Can H₄³⁺ as a piece of the triangular lattice hold together at any size?

Nuclei 1–4, each of charge 1, are fixed in the xy plane at (0,0), (2,0), (3,1) and (5,1), with x in units of 0.5a and y in units of 0.5a√3. An electron in ℝ³, at distances r₁, …, r₄ from them, has H = −½Δ − 1/r₁ − 1/r₂ − 1/r₃ − 1/r₄ in atomic units. Does its ground energy E(a), plus the nuclear repulsion, ever fall below hydrogen's −0.5? If the charges are multiplied by t, below which t* does some size fall under the scaled atom's −0.5t²?

Bounds are rounded outwards (lower ones down, upper ones up), with coefficients of −1/a² rounded up and sizes after "up to" rounded down. The gap comes from the printed bounds.

The point group C₂h makes the sites within {1,4} and {2,3} equivalent. The repulsion is u/a with u = 3/1 + 2/1.73 + 1/2.65, which with exact distances is between 4.53 and 4.54. So H₄³⁺ can be bound only where B = a(−0.5 − E) exceeds u.

Large a. For any vector field F, ‖∇ψ + Fψ‖² ≥ 0 shows that E is above the least value of W = potential + ½div F − ½F². Take F radial, of size Z(1 − r²/(0.5a)²), within 0.5a of each nucleus Z, and zero elsewhere. There the other charges Z′, at distances xa, attract by at most Φ/a + Gr/a², with Φ = Σ Z′/x and G = Σ Z′/(x(x − 0.5)). So W ≥ −Z²/2 − Φ/a − Gr/a² + (Z²r²/2 − 2Zr)/(0.5a)². Minimizing over r leaves −Z²/2 − Φ/a − (2 + 0.25G/Z)²/(0.5a²). Outside, W is harmonic, and it jumps up on leaving a sphere, so it is no lower. With exact distances and Φ and G rounded up, E is above the least of these:
site 1: Φ = 1/1 + 1/1.73 + 1/2.65 ≈ 1.96 and G = 1/(1×0.5) + 1/(1.73×1.23) + 1/(2.65×2.15) ≈ 2.65, giving −0.5 − 1.96/a − 14.2/a²;
site 2: Φ = 2/1 + 1/1.73 ≈ 2.58 and G = 2/(1×0.5) + 1/(1.73×1.23) ≈ 4.47, giving −0.5 − 2.58/a − 19.5/a².

Small a. E rises with a (Lieb–Simon) from the united atom's −8, so B ≤ u up to a = 4.53/7.5 ≥ 0.6. Birman–Schwinger floors carry that on. They keep 8 shells of Sturmians a site, and overstate the attraction by giving all later shells the next one's strength, 1/9:
E(0.6) ≥ −3.98 covers a ≤ 4.53/3.48, so up to 1.3.
E(1.3) ≥ −2.53 covers a ≤ 4.53/2.03, so up to 2.2.
E(2.2) ≥ −1.79 covers a ≤ 4.53/1.29, so up to 3.5.
E(3.5) ≥ −1.32 covers a ≤ 4.53/0.82, so up to 5.5.
E(5.5) ≥ −1.04 covers a ≤ 4.53/0.54, so up to 8.3.
E(8.3) ≥ −0.919 covers a ≤ 4.53/0.419, so up to 10.
E(10) ≥ −0.899 covers a ≤ 4.53/0.399, so up to 11.
From 11 on, the large-a formula gives B ≤ 4.4 ≤ 4.53. So no size of this H₄³⁺ is bound. With 1, 2, 3, 4 and 6 shells the steps only get to 1.5, 2.8, 4.3, 5.7 and 8.5. It takes 7 steps with 8 shells (0.7 s) and 6 steps with 12 shells (3.6 s).

Charges times t, at size a/t, have t² times the energy and t³ times the repulsion, so t* = sup B/u. (Below it the cluster beats one atom and bare nuclei, though it may still break up in other ways.) The floors below use 13 shells, or where starred Neumann bracketing with a sphere around each nucleus. Between rows E rises, and a²E lies above its chord, being a minimum of functions linear in a. That gives a ceiling on B throughout the stretch from the row before. The last column, from Gaussians, is uncertified.
a | E ≥ | B ≤ | B ≤, throughout | B ≈
0.5 | −4.361 | 1.94 | 2.19 | 1.93
1 | −2.978 | 2.48 | 2.48 | 2.48
1.5 | −2.304 | 2.71 | 2.71 | 2.70
2 | −1.902 | 2.81 | 2.81 | 2.80
2.5 | −1.635 | 2.84 | 2.85 | 2.83
3 | −1.445 | 2.84 | 2.85 | 2.83
4 | −1.198 | 2.80 | 2.86 | 2.77
5 | −1.049 | 2.75 | 2.81 | 2.70
6 | −0.9549 | 2.73 | 2.77 | 2.65
8 | −0.8505 | 2.81 | 2.85 | 2.60
10 | −0.7985 | 2.99 | 2.99 | 2.58
12 | −0.7705 | 3.25 | 3.25 | 2.58
15 | −0.7496 | 3.75 | 3.75 | 2.58
20 | −0.6741* | 3.49 | 3.81 | 2.58
Beyond 20, the large-a formula gives B ≤ 3.56. At a = 2.5 a Sturmian trial function has E ≤ −1.628, so B reaches 2.82. The ceiling 3.81 comes from 15 ≤ a ≤ 20, where B is really about 2.58, so most of the slack there is in the floors. So 2.82/4.54 ≤ t* ≤ 3.81/4.53, or t* is in [0.621, 0.842], a gap of 36% of the lower end.